Charge transfer with four strictly correlated electrons on 7 sites of a face-centred cubic lattice

A finite lattice model has four electrons, at most one per site. With coordinates in units of 1/√2, the sites are A (2,1,0), B (2,0,1), C (1,1,1), D (0,2,1), E (2,2,1), F (0,1,2), G (1,2,2). The Coulomb pair energy 36/r is rounded to w = 36, 25, 21, 18 at squared distances r² = 1, 2, 3, 4. For 0 ≤ x ≤ 0.7 the mean occupations are ρ = A 0.3 + x, B 0.3, C 0.6, D 0.4, E 0.9, F 1 − x, G 0.5. A plan is a mixture of configurations (lists of occupied sites) with these means, and V(x) is the least mean repulsion of any plan.

The pair energies are
   B  C  D  E  F  G
A 36 36 21 36 18 21
B    36 18 25 21 21
C       36 36 36 36
D          25 36 36
E             21 36
F                36

Lower bounds. For a potential u on the sites, let c be the least of repulsion minus summed u over the 35 configurations. Averaging over a plan gives V(x) ≥ c + Σ u_i ρ_i(x), a line of slope u_A − u_F. Each u below is optimal at the stated x, and a configuration that attains c is in brackets.
1. At x = 0, u = (11, 0, 44, 18, 29, 15, 29) has c = 186 − 102 = 84 (ACDG) and Σuρ = 92.5 − 4x, so V ≥ 176.5 − 4x.
2. At x = 0.7, u = (18, 4, 33, 7, 26, 0, 18) has c = 161 − 55 = 106 (ABDE) and Σuρ = 61.6 + 18x, so V ≥ 167.6 + 18x.
3. Lines 1 and 2 cross at x ≈ 0.40, where u = (14, 0, 33, 7, 22, 0, 18) has c = 153 − 39 = 114 (ABDG) and Σuρ = 55.6 + 14x, so V ≥ 169.6 + 14x.
4. Lines 1 and 3 cross at x ≈ 0.38, where u = (10, 0, 43, 16, 28, 13, 28) has c = 186 − 97 = 89 (ACDG) and Σuρ = 87.4 − 3x, so V ≥ 176.4 − 3x.

Upper bounds. At both ends, and wherever the highest line changes, a plan attains it:
x = 0: 0.4 CEFG + 0.3 BDEF + 0.1 ACEF + 0.1 ACFG + 0.1 ADEF costs 0.4·201 + 0.3·146 + 0.1·183 + 0.1·183 + 0.1·157 = 176.5.
Lines 1 and 4, x = 0.1: 0.3 BDEF + 0.3 CEFG + 0.2 ACEF + 0.1 ACDG + 0.1 AEFG costs 0.3·146 + 0.3·201 + 0.2·183 + 0.1·186 + 0.1·168 = 176.1.
Lines 4 and 3, x = 6.8/17 = 0.4: 0.5 ACEF + 0.3 BDEG + 0.1 ACDG + 0.1 AEFG costs 0.5·183 + 0.3·161 + 0.1·186 + 0.1·168 = 175.2.
Lines 3 and 2, x = 2/4 = 0.5: 0.5 ACEF + 0.2 BDEG + 0.1 ABDG + 0.1 ACEG + 0.1 ADEG costs 0.5·183 + 0.2·161 + 0.1·153 + 0.1·201 + 0.1·175 = 176.6.
x = 0.7: 0.3 ACEF + 0.3 ACEG + 0.2 ABDE + 0.1 ABDG + 0.1 ADEG costs 0.3·183 + 0.3·201 + 0.2·161 + 0.1·153 + 0.1·175 = 180.2.
Mixing neighbouring plans attains it in between, so V is exact throughout. Its greatest sag below its end-to-end chord is 3.41, and relative to that the largest gap was 11% with 2 lines and 8.3% with 3.

At a kink two potentials are optimal, so their difference stops a combination of counts n from fluctuating:
x | slope | in every optimal plan
0.1 | −4 → −3 | n(B) − n(DF) = −1
0.4 | −3 → 14 | 14n(A) + 10n(B) + 4n(E) + n(D) − 3n(F) = 15, and also n(AB) = 1
0.5 | 14 → 18 | n(ABE) = 2
For any bias b between −3 and 14, V(x) − bx is least at x = 0.4.